Exactly solvable pieces for the spin-1/2 Heisenberg model on a bond-depleted pyrochlore lattice, J = (1, 1, 1)

Spins 1/2 sit on an infinite pyrochlore lattice with 1/4 of its bonds removed. Its 3D cell has eight sites (A, B, C1 to C6), and C1(0,1,0) is C1 shifted by (0,1,0) cells. Each cell's 18 bonds form three symmetry classes:
class 1, J₁ = 1: C1–C2, C1–C5, C2–C5, C3–C4, C3–C6, C4–C6 (making triangles)
class 2, J₂ = 1: A–C1(0,1,0), A–C2, A–C3(1,0,1), A–C4(0,0,1), A–C5(−1,1,0), A–C6(0,1,1) (making six-arm stars)
class 3, J₃ = 1: B–C1, B–C2, B–C3, B–C4, B–C5, B–C6 (making six-arm stars)
H = Σ J Sᵢ·Sⱼ counts each bond once, with ħ = 1. Bound the ground-state energy per site, e.

Decimal bounds are rounded outwards (lower ones down, upper ones up). Gaps and percentages come from the printed numbers.

Let cₖ be the mean of ⟨S·S⟩ over class k. The classes have 3/4, 3/4 and 3/4 bonds per site, so e = (3/4)c₁ + (3/4)c₂ + (3/4)c₃. An operator inequality on a small piece, averaged over its symmetry copies, constrains c₁, c₂ and c₃ in any state. Minimizing e under such constraints gives a lower bound. A piece's sites are numbered as listed, and a sum of spins shares its letter with its quantum number.

Single bonds allow −3/4 ≤ c₁, c₂, c₃ ≤ 1/4, so e ≥ −27/16, with the optimum c = (−3/4, −3/4, −3/4).

Stars.
(a) On the four-arm star {C1, B, C2, C5, A(0,−1,0)}, K = S₂+S₃+S₄+S₅ and T = S₁+K give S₁·K = (1/2)T(T+1) − (1/2)K(K+1) − 3/8, with minimum −3/2 at (K, T) = (2, 3/2) (next −1 at (1, 1/2), then 0 at (0, 1/2)). Its bonds 1–3, 1–4 (class 1), 1–5 (class 2) and 1–2 (class 3) give 2c₁ + c₂ + c₃ ≥ −3/2, which the last optimum's −3 violates.
(b) On the six-arm star {A, C2, C1(0,1,0), C4(0,0,1), C3(1,0,1), C5(−1,1,0), C6(0,1,1)}, K = S₂+…+S₇ and T = S₁+K give S₁·K = (1/2)T(T+1) − (1/2)K(K+1) − 3/8, with minimum −2 at (K, T) = (3, 5/2) (next −3/2 at (2, 3/2), then −1 at (1, 1/2)). Its six bonds of class 2 give 6c₂ ≥ −2, which the last optimum's −9/2 violates.
(c) The six-arm star {B, C1, C2, C3, C4, C5, C6} has the levels of (b). Its six bonds of class 3 give 6c₃ ≥ −2, which the last optimum's −9/2 violates.
By (a), (b) and (c), e = (3/8)(2c₁ + c₂ + c₃) + (1/16)(6c₂) + (1/16)(6c₃) ≥ −9/16 − 1/8 − 1/8 = −13/16, now at c = (−5/12, −1/3, −1/3).

Simplices.
(d) On the triangle {C1, C2, C5}, T = S₁+S₂+S₃ gives S₁·S₂ + S₁·S₃ + S₂·S₃ = (1/2)T(T+1) − 9/8, with minimum −3/4 at T = 1/2 (next 3/4 at 3/2). Its three bonds of class 1 give 3c₁ ≥ −3/4, which the last optimum's −5/4 violates.
(e) The triangle {B, C1, C5} has the levels of (d). Its bonds 2–3 (class 1) and 1–2, 1–3 (class 3) give c₁ + 2c₃ ≥ −3/4, which the last optimum's −13/12 violates.
By (b), (d) and (e), e = (1/8)(6c₂) + (1/8)(3c₁) + (3/8)(c₁ + 2c₃) ≥ −1/4 − 3/32 − 9/32 = −5/8, now at c = (−1/4, −1/3, −1/4).

Complete multipartite pieces gain nothing, as c = (−1/4, −1/3, −1/4) still satisfies the one inequality kept for these pieces: 2c₁ + 2c₃ ≥ −2, from equal weights on the square {B, C1, C2, C5} (opposite corners first).

Pieces with weighted inner bonds.
(f) On the 7-site piece {B, C1, C2, C5, C3, C4, C6}, K = S₂+S₃+S₄, L = S₅+S₆+S₇, M = K+L and T = S₁+M give 3S₁·M + S₅·S₆ + S₅·S₇ + S₆·S₇ + S₂·S₃ + S₂·S₄ + S₃·S₄ = (3/2)T(T+1) − (3/2)M(M+1) + (1/2)L(L+1) + (1/2)K(K+1) − 27/8, with minimum −9/2 at (K, L, M, T) = (1/2, 1/2, 1, 1/2), (1/2, 3/2, 2, 3/2) and (3/2, 3/2, 3, 5/2) (next −3 at (1/2, 3/2, 1, 1/2) and (3/2, 3/2, 2, 3/2)), up to swapping like groups of sites. Its six class-1 and six class-3 bonds, counted with their weights, give 6c₁ + 18c₃ ≥ −9/2, which the last optimum's −6 violates.
By (b), (d) and (f), e = (1/8)(6c₂) + (1/6)(3c₁) + (1/24)(6c₁ + 18c₃) ≥ −1/4 − 1/8 − 3/16 = −9/16, now at c = (−1/4, −1/3, −1/6).

Trial states give upper bounds.
Put C1, C2, C4 and C6 down and A, B, C3 and C5 up, reversing with each step along the first axis. Then 4 of 6, 6 of 6 and 4 of 6 bonds are antiparallel, so c = (−1/12, −1/4, −1/12) and e ≤ −5/16 = −0.3125.
On each antiparallel bond, with i up and j down, now apply exp(−2iθ SˣᵢSʸⱼ), and write s = sin θ, u = cos θ. These gates commute, and a partner of spin S shortens a site's mean spin by u^(2S). Summing 2S over a site's partners gives m = 6 (A), 4 (B) and 3 (C1, C2, C3, C4, C5, C6). With g = uᵐ⁻¹, a gated bond's ⟨S·S⟩ is multiplied by gᵢgⱼ + s(gᵢ + gⱼ), and any other's by u^(2S) for each partner that its ends don't share:
  c₁ = (1/12)u² − (1/6)u⁴ − (1/3)su²
  c₂ = −(1/4)u⁷ − (1/4)su² − (1/4)su⁵
  c₃ = (1/12)u³ − (1/6)u⁵ − (1/6)su² − (1/6)su³
At s = 0.31, c ≈ (−0.15425, −0.30579, −0.14895) and e ≤ −0.4567.
Or isolate the bonds {A, C2}, {B, C3}, {C1, C5} and {C4, C6}, repeated in every cell. Rotation-averaged ground states make all other bonds vanish. So e ≤ (−4 × 3/4)/8 = −3/8 = −0.375.

Each row keeps the pieces above it, except in the last column. Gaps run from the exact fractions above to the −0.4567 of the gated state, relative to its magnitude.
pieces added | inequalities kept for these pieces (the strongest for each left side) | e ≥ | gap | e ≥ from these and single bonds
single bonds | 6 | −1.6875 | 269% | −1.6875
stars | 10 | −0.8125 | 78% | −0.8125
simplices | 3 | −0.6250 | 37% | −0.9375
complete multipartite pieces | 1 | −0.6250 | 37% | −1.3125
pieces with weighted inner bonds | 33 | −0.5625 | 23% | −0.7671
The last column also rests on:
  2c₁ + 2c₂ + 3c₃ ≥ −9/4, from weights 2 (1–2, 1–3, 1–4) and 1 (3–4) on the tailed triangle {C1, A(0,−1,0), B, C2}
  7c₁ + 3c₂ + 5c₃ ≥ −15/4, from weights 3 (1–2, 1–3, 1–4, 1–5) and 1 (3–4, 3–5, 4–5) on the 5-site piece {C1, A(0,−1,0), B, C2, C5}
  for simplices, e = (3/4)c₂ + (1/8)(3c₁) + (3/8)(c₁ + 2c₃) ≥ −9/16 − 3/32 − 9/32 = −15/16
  for complete multipartite pieces, e = (3/4)c₂ + (3/8)(2c₁ + 2c₃) ≥ −9/16 − 3/4 = −21/16
  for pieces with weighted inner bonds, e = (3/11)c₂ + (3/22)(2c₁ + 2c₂ + 3c₃) + (3/44)(7c₁ + 3c₂ + 5c₃) ≥ −9/44 − 27/88 − 45/176 = −135/176
Of the inequalities kept in all rows together, 38 aren't printed above, as no bound in the table needs them.

So −0.5625 ≤ e ≤ −0.4567. The gated state leaves slack 0.1653 in (b), 0.2873 in (d) and 0.8934 in (f). Multiplied by 1/8, 1/6 and 1/24, that is 20%, 45% and 35% of the gap of 0.1058. With e ≤ −0.4567, single bonds and the lettered inequalities force −0.250 ≤ c₁ ≤ −0.038; −0.334 ≤ c₂ ≤ −0.192; −0.238 ≤ c₃ ≤ −0.025.